Cutting 7-azaindole into fragments: lower bounds in the Hubbard model

The molecule is C₇H₆N₂, with the SMILES c1cnc2[nH]ccc2c1. Its nine heavy atoms, numbered in that order, have one π orbital each, and the 10 bonds are 1–2–…–9, 1–9 and 4–8. The Hamiltonian is H = −t Σ hᵢⱼ + Σ εᵢnᵢ + U Σ nᵢ↑nᵢ↓, where hᵢⱼ = Σσ (c†ᵢσ cⱼσ + h.c.) hops along a bond. Here t = 1 and U = 3, so energies are in units of t. The site energy εᵢ is −0.5 on nitrogen 3, −3 on nitrogen 5, and 0 elsewhere.

We bound E₀, the lowest energy of this finite lattice model with 10 π electrons, using interacting pieces of at most six atoms.

Bounds are rounded outwards (lower ones down, upper ones up). Gaps and percentages come from the printed numbers.

From above, the best determinant found, which breaks spin symmetry with |n↑ − n↓| up to 0.58, gives −9.045 and a Lanczos vector of spin 0 over 15,876 determinants gives E₀ ≤ −10.070, with a hopping energy of −10.5. For a lower bound, put xᵢ = nᵢ − 1 and qᵢ = xᵢ²/2. Since Σxᵢ = 1, the on-site terms equal 3Σqᵢ − 0.5x₃ − 3x₅ − 2, and any multiple μ(Σxᵢ − 1) can be subtracted. If H is cut into pieces, E₀ is at least the sum of their lowest eigenvalues, each taken over all electron numbers N and spins S (Anderson's bound).

Start with the pentagons and hexagons. Each term is shared equally among those of the two pieces that contain it. Here μ = 0.6, which leaves a constant of −1.4.

piece | how many | N, S | energy ≥
−(h₁₂ + h₁₉ + h₂₃ + h₃₄ + h₈₉) − 0.5h₄₈ + 3(q₁ + q₂ + q₃ + q₉) + 1.5(q₄ + q₈) − 0.6(x₁ + x₂ + x₉) − 1.1x₃ − 0.3(x₄ + x₈) | 1 | 6, 0 | −4.428
−(h₄₅ + h₅₆ + h₆₇ + h₇₈) − 0.5h₄₈ + 1.5(q₄ + q₈) + 3(q₅ + q₆ + q₇) − 0.3(x₄ + x₈) − 3.6x₅ − 0.6(x₆ + x₇) | 1 | 6, 0 | −5.052

So E₀ ≥ −1.4 − 4.428 − 5.052 = −10.880. The pieces' ground states disagree: ⟨h₄₈⟩ is 0.87 in {1, 2, 3, 4, 8, 9} but 1.26 in {4, 5, 6, 7, 8} (the trial state has 1.06), and ⟨q₈⟩ is 0.163 in {1, 2, 3, 4, 8, 9} but 0.175 in {4, 5, 6, 7, 8} (the trial state has 0.169). Moving a little of a term to the piece where it contributes the higher energy raises the sum.

The next table tunes the shares, then adds a free-electron piece that spans the whole graph (its minimum is −Σ|one-electron levels|), and then lets overlapping pieces trade terms Sᵢ·Sⱼ, xᵢxⱼ and longer hops that cancel in the sum. Each entry has its own tuned μ.

pieces | how many | atoms in each | equal | tuned | free piece | trades | gap/hopping energy | seconds
bonds | 10 | 2 | −16.071 | −15.751 | −13.034 | −13.034 | 28% | 1.2
stars (an atom and its neighbours) | 9 | 3–4 | −11.964 | −11.185 | −11.144 | −10.977 | 8.6% | 2.7
connected triples | 13 | 3 | −12.607 | −11.720 | −11.477 | −11.332 | 12% | 3.9
pentagons and hexagons | 2 | 5–6 | −10.877 | −10.771 | −10.679 | −10.605 | 5.1% | 4.0
connected sets of four | 19 | 4 | −12.261 | −10.840 | −10.840 | −10.571 | 4.8% | 10
bonds with all their neighbours | 10 | 4–6 | −11.677 | −10.694 | −10.694 | −10.404 | 3.2% | 16

For the bonds with all their neighbours, the three steps remove 61%, 0% and 18% of the equal shares' gap. The connected sets of four end above the pentagons and hexagons, although the latter have up to six atoms.

Here is a whole certificate on the pentagons and hexagons, with the shares from the column “trades” rounded. Here μ = 0.35, which leaves a constant of −1.65. A piece's slack is its mean in the trial state less its bound.

piece | copies | N, S | energy ≥ | slack
−(h₁₂ + h₁₉ + h₂₃) − 0.05h₁₄ + 0.05(h₁₈ + h₂₄) − 0.1h₂₈ − 0.85h₃₄ − 0.15(h₃₈ + h₄₉) − 0.4h₄₈ − 0.7h₈₉ + 3(q₁ + q₂ + q₃ + q₉) + 1.95q₄ + 1.4q₈ − 0.35(x₁ + x₂ + x₉) − 0.85x₃ − 0.75x₄ − 0.7x₈ − 0.05x₄x₈ + 0.3S₄·S₈ | 1 | 6, 0 | −3.626 | 0.188
−0.85h₄₅ − 0.05h₄₆ − 0.15(h₄₇ + h₄₈) − (h₅₆ + h₆₇) − 0.2h₅₈ + 0.05h₆₈ − 0.65h₇₈ + 1.05q₄ + 3(q₅ + q₆ + q₇) + 1.6q₈ + 0.1(x₄ + x₈) − 3.35x₅ − 0.35(x₆ + x₇) + 0.05x₄x₈ − 0.3S₄·S₈ | 1 | 6, 1 | −3.704 | 0.224
0.05(h₁₄ + h₄₆) − 0.05(h₁₈ + h₂₄ + h₆₈) + 0.1h₂₈ − 0.15(h₃₄ + h₄₅) + 0.15(h₃₈ + h₄₇ + h₄₉) − 0.45h₄₈ + 0.2h₅₈ − 0.35h₇₈ − 0.3h₈₉ + 0.3x₄ + 0.25x₈ | 1 | free | −1.667 | 0.165

So E₀ ≥ −1.65 − 3.626 − 3.704 − 1.667 = −10.647. The slacks add up to 0.577, which is this certificate's gap, and 39% of that lies in the piece on {4, 5, 6, 7, 8}. The best entry in the table of all the cuts gives −10.404 ≤ E₀ ≤ −10.070.